LiBe⁶⁺ at a bond length of 1.5: bounding the mean inverse distance from the nucleus of charge 3 from both sides by a moment bootstrap

An electron moves around two fixed nuclei on the z axis: A, of charge 4, at z = −0.75, and B, of charge 3, at z = 0.75. Its distances are a from A and b from B. E is the ground-state energy. In atomic units, without the constant Coulomb energy between A and B,
  H = −∇²/2 + V, with V = −4/a − 3/b.
Take it as known from a trial state that E ≤ −10.02254. The trial state's other means are not bounds, however. The task is to bound the mean inverse distance from the nucleus of charge 3 in the exact state, without a basis set.

The configurations are |a − b| ≤ 1.5 ≤ a + b. Let c = (a² + b² − 2.25)/(2ab), the cosine of the angle between the directions to A and B. The lowest state is unique and has no nodes, so it is a function of a and b. With Δ = ∇²,
  |∇a|² = 1, |∇b|² = 1, ∇a·∇b = c, Δa = 2/a, Δb = 2/b.
The quantity to bound is the mean of O = 1/b. In the trial state, which comes from a large variational calculation, this mean is about 0.69 (computed).

Let ψ be the lowest state, ⟨X⟩ the mean of X with weight |ψ|², and g = ∇ ln ψ. For any function f, ⟨f(H − E)⟩ = 0, which after integrating by parts reads
  ⟨f|g|²/2 + f(V − E) − Δf/4⟩ = 0.
For any vector field Y, integrating by parts gives
  ⟨Y·g + div Y/2⟩ = 0,
where div(h∇v) = ∇h·∇v + hΔv. Here Y and ∇f must stay bounded near the charges, have no jumps, and grow at most like a power, so that no boundary term is left. The bootstrap keeps a few of these identities, forgets that they come from a wave function, and allows any probability distribution of the configuration and of g that satisfies them. The bound is the most extreme mean of any allowed distribution. An identity that this distribution already satisfies can't improve it alone. One that it violates may not either, if other distributions tie with it. To prove a bound, add the identities with multipliers, so that f and Y become sums. Completing the square in g gives
  ⟨f(V − E) − Δf/4 + div Y/2 − |Y|²/(2f)⟩ ≤ 0, provided that f ≥ 0.
As f ≥ 0, this stays true with E raised to −10.02254. Call the function in these brackets U. Then if O + U ≥ C everywhere, ⟨O⟩ ≥ C, and if O − U ≤ C everywhere, ⟨O⟩ ≤ C. “Proved” means that this was verified rigorously for all configurations by Bernstein subdivision. Proved bounds are rounded outwards. Limits are for ε → 0⁺, and a vanishing probability can still add to a mean that is large there. The distributions are rounded, so they meet even the kept identities only to within about 3% of their terms.

Each round scans a list of 26 simple identities (28 for the upper bound) for single additions, taking each f with its matching Y. It also looks for groups, by adding all the identities up to some degree and, if they gain, dropping the least useful in turn. It sets aside additions that gain too little, are numerically doubtful, or would bring more than 6 new identities or 14 in all. Of the rest it keeps the one with the largest estimate of ln(old gap/new gap)/(n + 1), even if another has a better bound. Here n is the number of identities added, and the gap is to the trial state's mean of O. Any other additions shown are picked afterwards, and only if their bounds are worse and don't nearly tie. The tests on the distributions also come afterwards, and play no part in the choice.

First the lower bound. Start with (1), (2) and (3):
  (1) f = 1: ⟨|g|²⟩/2 − 4⟨1/a⟩ − 3⟨1/b⟩ − E = 0.
  (2) Y = ∇a: ⟨∇a·g⟩ + ⟨1/a⟩ = 0.
  (3) Y = ∇b: ⟨∇b·g⟩ + ⟨1/b⟩ = 0.
With f = 0.33325 and Y = 1.333∇a, ⟨O⟩ ≥ 0.674 is proved.
The allowed distribution with the smallest ⟨O⟩ is about this one (computed), which no wave function has:
  probability 0.547 at a = 0.5, b = 2 (on the axis, on the side of A), with g = −4∇a
  probability 0.42 at a = 0.25, b = 1.25 (between A and B, on the side of A), with g = −4∇a
  probability 0.033 at a = 2, b = 0.5 (on the axis, on the side of B), with g = −4∇a
  probability 1.2ε at a = ε, b = 1.5 + ε (at A), with g = −4∇a

Round 1. Some of the candidate identities, tested on this distribution with E = −10.02254:
  (4) f = a: ⟨a|g|²⟩/2 − ⟨1/a⟩/2 − 4 − 3⟨a/b⟩ − E⟨a⟩ = 0.
    Here the left side is 3.56 − 2.00 − 4.00 − 1.06 + 4.46 ≈ 0.96.
  (5) Y = a∇a: ⟨a∇a·g⟩ + 3/2 = 0.
    Here the left side is −1.78 + 1.50 ≈ −0.28.
  (6) Y = a∇b: ⟨a∇b·g⟩ + ⟨a/b⟩ + ⟨c⟩/2 = 0.
    Here the left side is −0.938 + 0.353 + 0.080 ≈ −0.505.
  (7) f = ab: ⟨ab|g|²⟩/2 − ⟨a/b⟩/2 − ⟨b/a⟩/2 − 3⟨a⟩ − 4⟨b⟩ − ⟨c⟩/2 − E⟨ab⟩ = 0.
    Here the left side is 5.69 − 0.18 − 3.05 − 1.33 − 6.54 − 0.08 + 7.13 ≈ 1.64.
  (8) Y = ab∇a: ⟨ab∇a·g⟩ + 3⟨b⟩/2 + ⟨ac⟩/2 = 0.
    Here the left side is −2.85 + 2.45 + 0.12 ≈ −0.28.
  (9) Y = ab∇b: ⟨ab∇b·g⟩ + 3⟨a⟩/2 + ⟨bc⟩/2 = 0.
    Here the left side is −1.80 + 0.67 + 0.29 ≈ −0.84.
  (10) f = b: ⟨b|g|²⟩/2 − ⟨1/b⟩/2 − 3 − 4⟨b/a⟩ − E⟨b⟩ = 0.
    Here the left side is 13.1 − 0.3 − 3.0 − 24.4 + 16.4 ≈ 1.8.
  (11) Y = b∇a: ⟨b∇a·g⟩ + ⟨b/a⟩ + ⟨c⟩/2 = 0.
    Here the left side is −6.54 + 6.10 + 0.08 ≈ −0.36.
  (12) Y = b∇b: ⟨b∇b·g⟩ + 3/2 = 0.
    Here the left side is −2.34 + 1.50 ≈ −0.84.
  (13) f = b²: ⟨b²|g|²⟩/2 − 3/2 − 4⟨b²/a⟩ − 3⟨b⟩ − E⟨b²⟩ = 0.
    Here the left side is 22.8 − 1.5 − 38.8 − 4.9 + 28.6 ≈ 6.2.
  (14) Y = b²∇a: ⟨b²∇a·g⟩ + ⟨b²/a⟩ + ⟨bc⟩ = 0.
    Here the left side is −11.4 + 9.7 + 0.6 ≈ −1.1.
  (15) Y = b²∇b: ⟨b²∇b·g⟩ + 2⟨b⟩ = 0.
    Here the left side is −6.16 + 3.27 ≈ −2.89.
Adding identities to those kept so far would give (computed):
  (4), (5) and (6): no gain (meaning under about 1% of what is left to gain)
  (7), (8) and (9): no gain
  (5), (10), (11) and (12): ⟨O⟩ ≥ 0.6799
  (13), (14) and (15): ⟨O⟩ ≥ 0.6747
Keep (5), (10), (11) and (12). Leaving one of them out would give, for example (computed):
  (10), (11) and (12) alone: ⟨O⟩ ≥ 0.6746
  (5), (10) and (11) alone: ⟨O⟩ ≥ 0.6788
With f = 0.3249 + 0.134b and Y = (1.204 − 0.006a + 0.6b)∇a + (0.0864 + 0.003b)∇b, ⟨O⟩ ≥ 0.6795 is proved.
One more round was tried, but did not end in a better proved bound.

Now the upper bound. Start with (1), (2) and (3).
With f = 0.2 and Y = 0.8∇a + 1.6∇b, ⟨O⟩ ≤ 12.4 is proved.
The allowed distribution with the largest ⟨O⟩ is about this one (computed), which no wave function has:
  probability 1 at a = 0.5, b = 2 (on the axis, on the side of A), with g = −4∇a − 8∇b
  probability 12ε at a = 1.5 + ε, b = ε (at B), with g = −4∇a − 8∇b
  probability 10ε at a = ε, b = 1.5 + ε (at A), with g = −4∇a − 8∇b

Round 1. Some of the candidate identities, tested on this distribution with E = −10.02254:
  (4) as above.
    Here the left side is 36.0 − 6.0 − 4.0 − 54.8 + 5.0 ≈ −23.8.
  (5) as above.
    Here the left side is −6.00 + 1.50 ≈ −4.50.
  (6) as above.
    Here the left side is −6.0 + 18.3 + 0.5 ≈ 12.8.
  (16) f = a³: ⟨a³|g|²⟩/2 − 3⟨a⟩ − 3⟨a³/b⟩ − 4⟨a²⟩ − E⟨a³⟩ = 0.
    Here the left side is 9 − 2 − 122 − 1 + 1 ≈ −115.
  (17) Y = a³∇a: ⟨a³∇a·g⟩ + 5⟨a²⟩/2 = 0.
    Here the left side is −1.50 + 0.63 ≈ −0.87.
  (18) Y = a³∇b: ⟨a³∇b·g⟩ + ⟨a³/b⟩ + 3⟨a²c⟩/2 = 0.
    Here the left side is −1.5 + 40.6 + 0.4 ≈ 39.5.
  (10) as above.
    Here the left side is 144 − 6 − 3 − 76 + 20 ≈ 79.
  (11) as above.
    Here the left side is −24.0 + 19.0 + 0.5 ≈ −4.5.
  (12) as above.
    Here the left side is −24.0 + 1.5 ≈ −22.5.
Adding identities to those kept so far would give (computed):
  (4), (5) and (6): ⟨O⟩ ≤ 2.3
  (16), (17) and (18): ⟨O⟩ ≤ 1.1
  (10), (11) and (12): ⟨O⟩ ≤ 2.9
Keep (16), (17) and (18). Leaving one of them out would give, for example (computed):
  (16) and (17) alone: no gain
With f = 0.29 + 0.59a³ and Y = (1.16 + 0.34a³)∇a + (0.095 + 2.3a³)∇b, ⟨O⟩ ≤ 1.17 is proved.
The allowed distribution with the largest ⟨O⟩ is about this one (computed), which no wave function has:
  probability 0.514 at a = 0.29, b = 1.79 (on the axis, on the side of A), with g = −3.84∇a − 0.5∇b
  probability 0.43 at a = 0.415, b = 1.085 (between A and B, on the side of A), with g = −3.57∇a − 0.78∇b
  probability 0.056 at a = 1.378, b = 0.122 (between A and B, on the side of B), with g = −1.12∇a − 3.33∇b
  probability 0.46ε at a = ε, b = 1.5 + ε (at A), with g = −4∇a − 0.33∇b
  probability 0.17ε³ at a = 1/ε, b = 1/ε + 1.5 (far away, on the axis, on the side of A), with g = −0.58∇a − 3.9∇b

Round 2. Some of the candidate identities, tested on this distribution with E = −10.02254:
  (10) as above.
    Here the left side is 10.5 − 0.6 − 3.0 − 20.0 + 14.0 ≈ 0.9.
  (6) as above.
    Here the left side is −0.320 + 0.880 + 0.014 ≈ 0.574.
  (5) as above.
    Here the left side is −0.97 + 1.50 ≈ 0.53.
  (4) as above.
    Here the left side is 2.29 − 1.65 − 4.00 − 2.64 + 4.06 ≈ −1.94.
  (11) as above.
    Here the left side is −5.28 + 4.99 + 0.01 ≈ −0.28.
Adding identities to those kept so far would give (computed):
  (6) and (10): ⟨O⟩ ≤ 0.90
  (5): ⟨O⟩ ≤ 1.11
  (4), (5) and (6): ⟨O⟩ ≤ 1.07
  (11): ⟨O⟩ ≤ 1.12
Keep (6) and (10). Leaving one of them out would give, for example (computed):
  (6) alone: ⟨O⟩ ≤ 1.08
  (10) alone: ⟨O⟩ ≤ 1.13
With f = 0.414 + 0.064b + 0.315a³ and Y = (2.04 + 0.009a³)∇a + (0.015 + 0.5a + 1.4a³)∇b, ⟨O⟩ ≤ 0.91 is proved.
The allowed distribution with the largest ⟨O⟩ is about this one (computed), which no wave function has:
  probability 0.758 at a = 0.43, b = 1.58 (on the side of A), with g = −3.78∇a − 0.63∇b
  probability 0.19 at a = 0.33, b = 1.17 (between A and B, on the side of A), with g = −4.08∇a − 0.46∇b
  probability 0.044 at a = 1.53, b = 0.47 (on the side of B), with g = −1.32∇a − 3.69∇b
  probability 0.008 at a = 1.45, b = 0.05 (between A and B, on the side of B), with g = −1.5∇a − 3.64∇b
  probability 1.4ε at a = ε, b = 1.5 + ε (at A), with g = −4∇a − 0.029∇b
  probability 0.034ε³ at a = 1/ε, b = 1/ε + 1.5 (far away, on the axis, on the side of A), with g = −0.029∇a − 4.44∇b

Round 3. Some of the candidate identities, tested on this distribution with E = −10.02254:
  (4) as above.
    Here the left side is 3.67 − 1.89 − 4.00 − 1.91 + 4.69 ≈ 0.56.
  (9) as above.
    Here the left side is −0.804 + 0.701 + 0.081 ≈ −0.022.
  (19) f = a²: ⟨a²|g|²⟩/2 − 3/2 − 3⟨a²/b⟩ − 4⟨a⟩ − E⟨a²⟩ = 0.
    Here the left side is 2.21 − 1.50 − 1.99 − 1.87 + 2.81 ≈ −0.34.
  (20) Y = a²∇b: ⟨a²∇b·g⟩ + ⟨a²/b⟩ + ⟨ac⟩ = 0.
    Here the left side is −0.627 + 0.662 + 0.044 ≈ 0.079.
  (5) as above.
    Here the left side is −1.64 + 1.50 ≈ −0.14.
  (11) as above.
    Here the left side is −5.61 + 5.57 + 0.03 ≈ −0.01.
Adding identities to those kept so far would give (computed):
  (4), (9), (19) and (20): ⟨O⟩ ≤ 0.788
  (5): ⟨O⟩ ≤ 0.896
  (4) and (5): ⟨O⟩ ≤ 0.896
  (20): ⟨O⟩ ≤ 0.891
  (11): no gain
Keep (4), (9), (19) and (20). Leaving one of them out would give, for example (computed):
  (4), (9) and (20) alone: ⟨O⟩ ≤ 0.875
  (4), (9) and (19) alone: ⟨O⟩ ≤ 0.815
With f = 0.3558 + 0.23a − 0.08b − 0.5a² + 0.541a³ and Y = (1.09 + 0.3a³)∇a + (0.052 + 0.66a − 0.8a² − 0.4ab + 1.76a³)∇b, ⟨O⟩ ≤ 0.793 is proved.
One more round was tried, but did not end in a better proved bound.

Together, 0.6795 ≤ ⟨O⟩ ≤ 0.793.